LiHe₄¹⁰⁺ as an even chain of five: a lower bound from the local energy, built term by term

An electron moves around these fixed nuclei, with positions (x, y, z) in bohr:
  1: charge 3 at (0, 0, −0.678)
  2: charge 2 at (0, 0, −0.178)
  3: charge 2 at (0, 0, 0.322)
  4: charge 2 at (0, 0, 0.822)
  5: charge 2 at (0, 0, 1.322)
E is the ground-state energy. In atomic units, without the constant repulsion between the nuclei, H = −∇²/2 + V, where V is the sum over the nuclei of −(charge)/(distance from the nucleus). Write Δ for ∇².
A variational calculation with many Gaussians gives E ≈ −14.73 (computed). The task is to prove a lower bound without a basis set.

Terms that are alike share a coefficient, and are written as sums:
  Σ is over all the nuclei
  Σ_A is over nucleus 1
  Σ_B is over nucleus 2
  Σ_C is over nucleus 3
  Σ_D is over nucleus 4
  Σ_F is over nucleus 5
  Σ_K is over the pair (1, 2), 0.50 apart
  Σ_L is over the pair (2, 3), 0.50 apart
  Σ_M is over the pair (3, 4), 0.50 apart
  Σ_N is over the pair (4, 5), 0.50 apart
Inside a sum, a is the electron's distance from the first nucleus and b from the second. So |∇a| = 1 and Δa = 2/a, and c = ∇a·∇b is the cosine of the angle between the directions to the two nuclei. Also r² = x² + y² + z².

The local energy of φ = exp(−S) is
  W = Hφ/φ = V + ΔS/2 − |∇S|²/2.
For any state ψ, integration by parts gives ⟨ψ|H − W|ψ⟩ = ∫|∇ψ − ψ∇φ/φ|²/2 ≥ 0, so E ≥ inf W (Barta's inequality). Here S must be finite inside the region. It may have cusps, but no kink across a surface, which would add a delta function to W. W is concave in the coefficients of S, so optimizing them is a convex problem with one constraint for each configuration, and only a few constraints are active. Adding a multiple of f to S changes W at the rate Δf/2 − ∇S·∇f. It can raise the best bound by at most its coefficient times the sum of these rates, weighted by the active constraints' Lagrange multipliers. Limits are for ε → 0⁺. Where W diverges, the constraint is that its leading coefficient is not negative, and the rates are those of that coefficient. The rates use the printed coefficients. Multipliers and optimized values are only computed. The multipliers add up to 1, apart from those where W diverges, and negligible ones are left out. “Proved” means that W ≥ the bound was verified for all configurations by interval arithmetic on boxes, with 1/r as a coordinate far away, and with each pole bounded through its coefficient. Proved bounds are rounded down, and the gaps and their percentages come from the bounds and E as printed.

Start with S = α Σ_A(a) + β Σ_B(a) + γ Σ_C(a) + δ Σ_D(a) + η Σ_F(a), a product of orbitals on all the nuclei. W's poles at the nuclei must not be negative, so α ≥ 3, β ≥ 2, γ ≥ 2, δ ≥ 2 and η ≥ 2. But far away all the ∇a are parallel, so |∇S|² tends to at least 121, and the best bound is only −121/2. S needs each cusp only near its own nucleus.

Each new term comes from a scan of simple ones, with additive constants sized from the variational calculation. Every candidate in turn is added, with all the coefficients roughly optimized, and one is picked by how close its bound comes to the computed E, with a penalty for a long formula. The other candidates shown are sampled afterwards, favouring those that gain, but leaving out any that beat it or nearly tie. Pairs of the candidates shown are tried too, though some may be skipped. A pair is kept only if it looks clearly better than those tried that include the term picked and have no tiny coefficient. The search also tries dropping a term that it added earlier, or changing any additive constant in it. These tries are reported only when they are adopted.

Round 1. About 410 candidates are tried for a term ζf, including these:
  f = ln(Σ(exp(−2.5a))), for which, with m for the sum, ∇m = Σ((−2.5 exp(−2.5a))∇a), Δm = Σ((6.25 − 5/a) exp(−2.5a)) and Δf = Δm/m − |∇m|²/m².
  f = Σ_L(ab/(0.1 + a + b)), Δf = Σ_L(2a/(b(0.1 + a + b)) + 2b/(a(0.1 + a + b)) + 2c/(0.1 + a + b) − 2a(2 + c)/(0.1 + a + b)² − 2b(2 + c)/(0.1 + a + b)² + 4ab(1 + c)/(0.1 + a + b)³).
  f = Σ_L((a − b)⁴), Δf = Σ_L(8(a − b)³/a − 8(a − b)³/b + 24(1 − c)(a − b)²).
  f = z²/(0.05 + r²), Δf = 2/(0.05 + r²) − 14z²/(0.05 + r²)² + 8r²z²/(0.05 + r²)³.
  f = 1/Σ(a), for which, with m for the sum, ∇m = Σ((1)∇a), Δm = Σ(2/a) and Δf = 2|∇m|²/m³ − Δm/m².
  f = z/√(0.05 + r²), Δf = 3r²z/((0.05 + r²)²√(0.05 + r²)) − 5z/((0.05 + r²)√(0.05 + r²)).
With all the coefficients optimized again:
  f | best ζ | bound
  ln(Σ(exp(−2.5a))) | −1.4 | −15.1
  Σ_L(ab/(0.1 + a + b)) | 4.2 | −27.4
  Σ_L((a − b)⁴) | −4.6 | −34.0
  z²/(0.05 + r²) | no gain (meaning under about 1% of what is left to gain)
  1/Σ(a) | −41 | −22.7
  z/√(0.05 + r²) | no gain
Keep ln(Σ(exp(−2.5a))), so that S = α Σ_A(a) + β Σ_B(a) + γ Σ_C(a) + δ Σ_D(a) + η Σ_F(a) + ζ ln(Σ(exp(−2.5a))).
With ζ = −1.37, η = −0.28, δ = 0.64, γ = 0.13, β = 0.05 and α = 0.7, E ≥ −15.15 is proved, which leaves a gap of 0.42 to the computed E.
At the optimum, the active constraints are:
  (1) (0.3, 0, 0.35), 0.30 from nucleus 3: multiplier 0.56
  (2) (0.17, 0, −0.06), 0.21 from nucleus 2: multiplier 0.25
  (3) (0, 0, −0.86), 0.18 from nucleus 1: multiplier 0.15
  (4) (0.21, 0, 0.98), 0.26 from nucleus 4: multiplier 0.04

Round 2. About 320 candidates are tried for a term κf, including these:
  f = Σ_M((a − b)³), Δf = Σ_M(−6a²/b + 30a + 6b²/a − 30b − 12ac + 12bc).
  f = Σ_C(√(0.5 + a²)), Δf = Σ_C(3/√(0.5 + a²) − a²/((0.5 + a²)√(0.5 + a²))).
  f = Σ_A(a²/(0.5 + a)), Δf = Σ_A(6/(0.5 + a) − 6a/(0.5 + a)² + 2a²/(0.5 + a)³).
  f = ln(Σ_A(exp(−6a)) + Σ_B(exp(−6a)) + Σ_C(exp(−6a)) + 0.03 Σ_D(exp(−6a)) + Σ_F(exp(−6a))).
  f = Σ_A(a²/(1 + a)), Δf = Σ_A(6/(1 + a) − 6a/(1 + a)² + 2a²/(1 + a)³).
  f = Σ_K(a/(1 + b)), Δf = Σ_K(2/(a(1 + b)) − 2a/(b(1 + b)²) − 2c/(1 + b)² + 2a/(1 + b)³).
With all the coefficients optimized again:
  f | rates at (1), (2), (3), (4) | weighted sum | best κ | bound
  Σ_M((a − b)³) | −0.91, 0.45, 0.19, −0.56 | −0.39 | −0.19 | −15.09
  Σ_C(√(0.5 + a²)) | 0.67, 1.4, −3.2, −0.74 | 0.22 | 0.94 | −15.00
  Σ_A(a²/(0.5 + a)) | −0.29, 0.60, 1.2, −1.8 | 0.096 | 0.30 | −15.10
  ln(Σ_A(exp(−6a)) + Σ_B(exp(−6a)) + Σ_C(exp(−6a)) + 0.03 Σ_D(exp(−6a)) + Σ_F(exp(−6a))) | 1.1, −6.9, −3.8, −4.6 | −1.9 | −0.021 | −15.10
  Σ_A(a²/(1 + a)) | −0.19, 0.56, 0.84, −1.6 | 0.096 | 0.35 | −15.10
  Σ_K(a/(1 + b)) | −0.25, −0.92, 0.38, −0.30 | −0.33 | −0.40 | −15.03
Keep Σ_C(√(0.5 + a²)), so that S = α Σ_A(a) + β Σ_B(a) + γ Σ_C(a) + δ Σ_D(a) + η Σ_F(a) + ζ ln(Σ(exp(−2.5a))) + κ Σ_C(√(0.5 + a²)).
With κ = 0.9, ζ = −1.54, η = −0.2, δ = 0.05, γ = −0.05, β = −0.16 and α = 0.47, E ≥ −15.01 is proved, which leaves a gap of 0.28.
At the optimum, the active constraints are:
  (1) (0.32, 0, −0.19), 0.32 from nucleus 2: multiplier 0.62
  (2) (0.11, 0, −0.01), 0.20 from nucleus 2: multiplier 0.14
  (3) (0, 0, −0.92), 0.24 from nucleus 1: multiplier 0.12
  (4) (0, 0, 0.98), 0.16 from nucleus 4: multiplier 0.07
  (5) (0, 0, 0.45), 0.13 from nucleus 3: multiplier 0.05

Round 3. About 310 candidates are tried for a term νf, including these:
  f = Σ_M((a − b)³).
  f = Σ_M((a − b)²), Δf = Σ_M(12 − 4a/b − 4b/a − 4c).
  f = Σ_K(ab/(a + b)), Δf = Σ_K(2a/(b(a + b)) + 2b/(a(a + b)) + 2c/(a + b) − 2a(2 + c)/(a + b)² − 2b(2 + c)/(a + b)² + 4ab(1 + c)/(a + b)³).
  f = Σ_K(ln(a + b)), Δf = Σ_K(2/(a(a + b)) + 2/(b(a + b)) − 2(1 + c)/(a + b)²).
  f = Σ_M((a − b)⁴), Δf = Σ_M(8(a − b)³/a − 8(a − b)³/b + 24(1 − c)(a − b)²).
With all the coefficients optimized again:
  f | rates at (1), (2), (3), (4), (5) | weighted sum | best ν | bound
  Σ_M((a − b)³) | −0.070, 0.93, 0.17, −3.6, −2.7 | −0.28 | −0.13 | −14.979
  Σ_M((a − b)²) | 0.039, −1.3, −0.23, −4.8, 3.3 | −0.36 | −0.071 | −14.984
  Σ_K(ab/(a + b)) | −0.32, 1.9, −0.81, −0.94, −0.26 | −0.11 | −0.076 | −14.995
  Σ_K(ln(a + b)) | −1.6, 2.5, −6.1, −1.6, −1.3 | −1.6 | −0.050 | −14.926
  Σ_M((a − b)⁴) | 0.069, −0.59, −0.12, −2.4, 1.3 | −0.16 | −0.13 | −14.988
Keep Σ_K(ln(a + b)), so that S = α Σ_A(a) + β Σ_B(a) + γ Σ_C(a) + δ Σ_D(a) + η Σ_F(a) + ζ ln(Σ(exp(−2.5a))) + κ Σ_C(√(0.5 + a²)) + ν Σ_K(ln(a + b)).
With ν = −0.05, κ = 0.8, ζ = −1.52, η = −0.24, δ = 0.182, γ = −0.067, β = −0.07 and α = 0.508, E ≥ −14.934 is proved, which leaves a gap of 0.20.
At the optimum, the active constraints with the largest multipliers are:
  (1) (0.27, 0, −0.12), 0.28 from nucleus 2: multiplier 0.27
  (2) (0.5, 0, 0.37), 0.50 from nucleus 3: multiplier 0.26
  (3) (0, 0, −0.94), 0.26 from nucleus 1: multiplier 0.12
  (4) (0.18, 0, −0.04), 0.23 from nucleus 2: multiplier 0.11

Round 4. About 300 candidates are tried for a term τf, including these:
  f = ln(Σ(1/(0.3 + a²))), for which, with m for the sum, ∇m = Σ((−2a/(0.3 + a²)²)∇a), Δm = Σ(8a²/(0.3 + a²)³ − 6/(0.3 + a²)²) and Δf = Δm/m − |∇m|²/m².
  f = Σ_M((a − b)³).
  f = ln(Σ_A(exp(−4a)) + Σ_B(exp(−4a)) + Σ_C(exp(−4a)) + 2 Σ_D(exp(−4a)) + Σ_F(exp(−4a))).
  f = Σ_M(1/(a² + b²)), Δf = Σ_M(−12/(a² + b²)² + 8a²/(a² + b²)³ + 8b²/(a² + b²)³ + 16abc/(a² + b²)³).
  f = Σ_L(ab/(1 + a + b)), Δf = Σ_L(2a/(b(1 + a + b)) + 2b/(a(1 + a + b)) + 2c/(1 + a + b) − 2a(2 + c)/(1 + a + b)² − 2b(2 + c)/(1 + a + b)² + 4ab(1 + c)/(1 + a + b)³).
  f = Σ_N(1/(a² + b²)), Δf = Σ_N(−12/(a² + b²)² + 8a²/(a² + b²)³ + 8b²/(a² + b²)³ + 16abc/(a² + b²)³).
With all the coefficients optimized again:
  f | best τ | bound
  ln(Σ(1/(0.3 + a²))) | −0.068 | −14.912
  Σ_M((a − b)³) | −0.10 | −14.906
  ln(Σ_A(exp(−4a)) + Σ_B(exp(−4a)) + Σ_C(exp(−4a)) + 2 Σ_D(exp(−4a)) + Σ_F(exp(−4a))) | 0.17 | −14.895
  Σ_M(1/(a² + b²)) | −0.00075 | −14.923
  Σ_L(ab/(1 + a + b)) | no gain
  Σ_N(1/(a² + b²)) | −0.0019 | −14.922
Keep ln(Σ_A(exp(−4a)) + Σ_B(exp(−4a)) + Σ_C(exp(−4a)) + 2 Σ_D(exp(−4a)) + Σ_F(exp(−4a))), so that S = α Σ_A(a) + β Σ_B(a) + γ Σ_C(a) + δ Σ_D(a) + η Σ_F(a) + ζ ln(Σ(exp(−2.5a))) + κ Σ_C(√(0.5 + a²)) + ν Σ_K(ln(a + b)) + τ ln(Σ_A(exp(−4a)) + Σ_B(exp(−4a)) + Σ_C(exp(−4a)) + 2 Σ_D(exp(−4a)) + Σ_F(exp(−4a))).
With τ = 0.17, ν = −0.07, κ = 1, ζ = −1.91, η = −0.23, δ = 0.02, γ = −0.2, β = −0.1 and α = 0.39, E ≥ −14.9 is proved, which leaves a gap of 0.17.
At the optimum, the active constraints with the largest multipliers are:
  (1) (0.22, 0, −0.2), 0.22 from nucleus 2: multiplier 0.322
  (2) (0.47, 0, 0.51), 0.51 from nucleus 3: multiplier 0.32
  (3) (0.1, 0, 0.43), 0.15 from nucleus 3: multiplier 0.15
  (4) (0.27, 0, −0.78), 0.29 from nucleus 1: multiplier 0.14

Round 5. About 290 candidates are tried for a term ξf, including these:
  f = Σ_M(1/(a² + b²)).
  f = Σ_N(1/(a² + b²)).
  f = z/(0.2 + r²)², Δf = 24r²z/(0.2 + r²)⁴ − 20z/(0.2 + r²)³.
  f = Σ_K(ab/(0.1 + a + b)), Δf = Σ_K(2a/(b(0.1 + a + b)) + 2b/(a(0.1 + a + b)) + 2c/(0.1 + a + b) − 2a(2 + c)/(0.1 + a + b)² − 2b(2 + c)/(0.1 + a + b)² + 4ab(1 + c)/(0.1 + a + b)³).
With all the coefficients optimized again:
  f | best ξ | bound
  Σ_M(1/(a² + b²)) | −0.0014 | −14.891
  Σ_N(1/(a² + b²)) | no gain
  z/(0.2 + r²)² | 0.0030 | −14.867
  Σ_K(ab/(0.1 + a + b)) | −0.11 | −14.883
Keep z/(0.2 + r²)², so that S = α Σ_A(a) + β Σ_B(a) + γ Σ_C(a) + δ Σ_D(a) + η Σ_F(a) + ζ ln(Σ(exp(−2.5a))) + κ Σ_C(√(0.5 + a²)) + ν Σ_K(ln(a + b)) + τ ln(Σ_A(exp(−4a)) + Σ_B(exp(−4a)) + Σ_C(exp(−4a)) + 2 Σ_D(exp(−4a)) + Σ_F(exp(−4a))) + ξz/(0.2 + r²)².
With ξ = 0.003, τ = 0.2, ν = −0.068, κ = 1.1, ζ = −2, η = −0.26, δ = −0.024, γ = −0.226, β = −0.18 and α = 0.355, E ≥ −14.87 is proved, which leaves a gap of 0.14.

So far, S = 0.355 Σ_A(a) − 0.18 Σ_B(a) − 0.226 Σ_C(a) − 0.024 Σ_D(a) − 0.26 Σ_F(a) − 2 ln(Σ(exp(−2.5a))) + 1.1 Σ_C(√(0.5 + a²)) − 0.068 Σ_K(ln(a + b)) + 0.2 ln(Σ_A(exp(−4a)) + Σ_B(exp(−4a)) + Σ_C(exp(−4a)) + 2 Σ_D(exp(−4a)) + Σ_F(exp(−4a))) + 0.003z/(0.2 + r²)²
gives E ≥ −14.87. The gap is 0.95% of the binding energy, −E.

The search went further. Those steps are left out, as each gained little or was not proved, but they did lead to a better bound. The best one proved is E ≥ −14.854, which leaves a gap of 0.12, and comes from
  S = 0.35 Σ_A(a) − 0.191 Σ_B(a) − 0.179 Σ_C(a) + 0.26 Σ_D(a) − 0.27 Σ_F(a) − 1.98 ln(Σ(exp(−2.5a))) + 1.1 Σ_C(√(0.5 + a²)) − 0.06 Σ_K(ln(a + b)) + 0.2 ln(Σ_A(exp(−4a)) + Σ_B(exp(−4a)) + Σ_C(exp(−4a)) + 2 Σ_D(exp(−4a)) + Σ_F(exp(−4a))) + 0.0037z/(0.2 + r²)² − 0.6 Σ_N(ab/(0.1 + a + b)).